Ground-state bootstrap of coupled anharmonic modes

On the whole of ℝ³, with ħ = 1, H = ½(p_x² + p_y² + p_z²) + V and
  V = 0.5x² + 0.1x⁴ + 0.5y² + 0.25y⁴ − 0.5z² + 0.5z⁴ − 0.5xy + 0.1xy²z + 0.25xyz.
Bound the ground energy E₀ on both sides.

Bounds, including derived ones, are rounded outwards (lower ones down, upper ones up). Widths and growth factors come from the printed numbers, and keep two significant digits.

The partial derivatives of V are
  V_x = 0.4x³ + 0.1y²z + 0.25yz + x − 0.5y
  V_y = 0.2xyz + y³ + 0.25xz − 0.5x + y
  V_z = 0.1xy² + 2z³ + 0.25xy − z
Stationarity, ⟨[H, O]⟩ = 0, gives
  O = xp_x: ⟨p_x²⟩ = 0.4⟨x⁴⟩ + 0.1⟨xy²z⟩ + 0.25⟨xyz⟩ + ⟨x²⟩ − 0.5⟨xy⟩
  O = yp_y: ⟨p_y²⟩ = 0.2⟨xy²z⟩ + ⟨y⁴⟩ + 0.25⟨xyz⟩ − 0.5⟨xy⟩ + ⟨y²⟩
  O = zp_z: ⟨p_z²⟩ = 0.1⟨xy²z⟩ + 2⟨z⁴⟩ + 0.25⟨xyz⟩ − ⟨z²⟩
  O = p_x: 0.4⟨x³⟩ + 0.1⟨y²z⟩ + 0.25⟨yz⟩ + ⟨x⟩ − 0.5⟨y⟩ = 0
  O = p_y: 0.2⟨xyz⟩ + ⟨y³⟩ + 0.25⟨xz⟩ − 0.5⟨x⟩ + ⟨y⟩ = 0
So E₀ = ⟨ε⟩, with ε = 0.3x⁴ + 0.3xy²z + 0.75y⁴ + 1.5z⁴ + 0.625xyz + x² − xy + y² − z².

Every state has ⟨O†O⟩ ≥ 0, and the ground state also has ⟨O†[H, O]⟩ ≥ 0, as O cannot lower its energy. For O = ∂_x + W, with a polynomial W, these are ⟨P⟩ ≥ 0 and ⟨N⟩ ≥ 0, where
  P = xV_x + W² − W_x, N = ½V_xx − 2WV_x + 0.5|∇W|², and likewise in the other variables.

From below:
  O = ∂_x + x − 0.2y + 0.1yz: P₁ = 0.4x⁴ + 0.1xy²z + 0.01y²z² + 0.45xyz − 0.04y²z + 2x² − 0.9xy + 0.04y² − 1
  O = ∂_y − 0.2x + 1.2y + 0.1xz: P₂ = 0.01x²z² + 0.2xy²z + y⁴ − 0.04x²z + 0.49xyz + 0.04x² − 0.98xy + 2.44y² − 1.2
  O = ∂_z − 0.1 + 0.7z + 0.1x² + 0.1xy + 0.1y²: P₃ = 0.01x⁴ + 0.02x³y + 0.03x²y² + 0.02xy³ + 0.1xy²z + 0.01y⁴ + 2z⁴ + 0.14x²z + 0.39xyz + 0.14y²z − 0.02x² − 0.02xy − 0.02y² − 0.51z² − 0.14z − 0.69
  ε − 0.5P₁ − 0.5P₂ − 0.5P₃ = 0.095x⁴ − 0.01x³y − 0.015x²y² − 0.005x²z² − 0.01xy³ + 0.1xy²z + 0.245y⁴ − 0.005y²z² + 0.5z⁴ − 0.05x²z − 0.04xyz − 0.05y²z − 0.01x² − 0.05xy − 0.23y² − 0.745z² + 0.07z + 1.445
This equals 1 + vᵀGv, where the positive pivots of G's Gaussian elimination show that it is a sum of squares:
  v = (z², y², xz, xy, x², z, 1), G = [0.5, −0.0025, 0, 0, −0.029, 0, −0.39; −0.0025, 0.245, 0.05, −0.005, −0.036, −0.025, −0.115; 0, 0.05, 0.053, 0, 0, 0, 0; 0, −0.005, 0, 0.057, −0.005, −0.02, −0.025; −0.029, −0.036, 0, −0.005, 0.095, −0.025, −0.005; 0, −0.025, 0, −0.02, −0.025, 0.035, 0.035; −0.39, −0.115, 0, −0.025, −0.005, 0.035, 0.445], pivots ≈ 0.50, 0.24, 0.043, 0.057, 0.086, 0.013, 0.020
Hence E₀ ≥ 1.

From above:
  O = ∂_x + 1.4x: N₄ = −1.12x⁴ − 0.28xy²z − 0.7xyz − 2.2x² + 1.4xy + 1.48
  O = ∂_y + 1.8y: N₅ = −0.72xy²z − 3.6y⁴ − 0.9xyz + 1.8xy + 0.1xz − 2.1y² + 2.12
  O = ∂_z + 2.4z: N₆ = −0.48xy²z − 9.6z⁴ − 1.2xyz + 7.8z² + 2.38
  −ε − 0.39N₄ − 0.3N₅ − 0.17N₆ + 0.02V_x + 0.04V_y − 0.04V_z = 0.1368x⁴ + 0.1068xy²z + 0.33y⁴ + 0.132z⁴ + 0.008x³ − 0.004xy² + 0.13xyz + 0.04y³ + 0.002y²z − 0.08z³ − 0.142x² − 0.096xy − 0.02xz − 0.37y² + 0.005yz − 0.326z² + 0.03y + 0.04z − 1.6178
This is −2.14 plus a sum of squares, whose exact Gram matrix has size 10.
Hence E₀ ≤ 2.14.

Give weight 1 to x, y and z and weight 2 to each momentum. Both conditions, for all O up to a total weight, and stationarity, for products of two such O, form a semidefinite program in the moments. Its least and greatest ⟨H⟩ bound E₀, and its duals are checked exactly. The width between the bounds is relative to the zero-point energy, E₀ − min V ≈ 1.62.

constraints | free moments | lower | upper | width | seconds
⟨V⟩ with position moments only | 34 | −0.1251 | none | — | 0.03
weight 2, without ⟨O†[H, O]⟩ ≥ 0 | 28 | 1.11 | none | — | 0.04
weight 2 (13 operators) | 46 | 1.11 | 2.01 | 0.56 | 0.06
weight 3 (32 operators) | 134 | 1.4878 | 1.552 | 0.040 | 1
weight 4 (71 operators) | 263 | 1.493039 | 1.4947 | 0.0010 | 29

Trial states give E₀ ≤ 1.509 (Hartree product) and E₀ ≤ 1.493075 (24 oscillator states a variable). The bootstrap's upper bound passes the first at weight 4.

With constraints left out at weight 3, each bound's distance from the opposite end of the best interval, [1.493039, 1.493075], grows by the factor in brackets:

restriction | lower | upper
momenta appear in no product | 1.482 (×2.1) | 1.94 (×7.6)
no O above weight 2 mixes variables | 1.455 (×7.2) | 1.565 (×1.2)
⟨O†O⟩ only without momenta | 0.45 (×200) | 1.94 (×7.6)
no O of weight 3 acts on x | 1.440 (×10) | 1.63 (×2.3)

The same constraints bound other means. The further columns are uncertified.

mean of | certified at weight 3 | a loose optimum at weight 2, without ⟨O†[H, O]⟩ ≥ 0 | Hartree product state
x | [−0.004, 0.007] | 0.0019 | 0 within 10⁻⁴
y | [−0.004, 0.008] | 0.0025 | 0 within 10⁻⁴
z | [−0.08, 0.05] | −0.0069 | 0 within 10⁻⁴
x² | [0.4217, 0.4301] | 0.49 | 0.41
y² | [0.358, 0.369] | 0.44 | 0.35
z² | [0.412, 0.484] | 0.74 | 0.45
xy | [0.0541, 0.0638] | 0.093 | 0 within 10⁻⁴
yz | [−0.013, 0.006] | −0.0061 | 0 within 10⁻⁴
xz | [−0.016, −0.0004] | −0.018 | 0 within 10⁻⁴

The covariance of x and y is in [0.0540, 0.0639], so they are correlated. The variance of y is at least 0.357, so the dipole sum rule makes its polarizability at least 4 × 0.357² ≥ 0.509. The harmonic approximation min V + ½Σω, with min V ≈ −0.125 and ω ≈ 0.823, 1.150, 1.414, gives 1.5685, which is provably too high.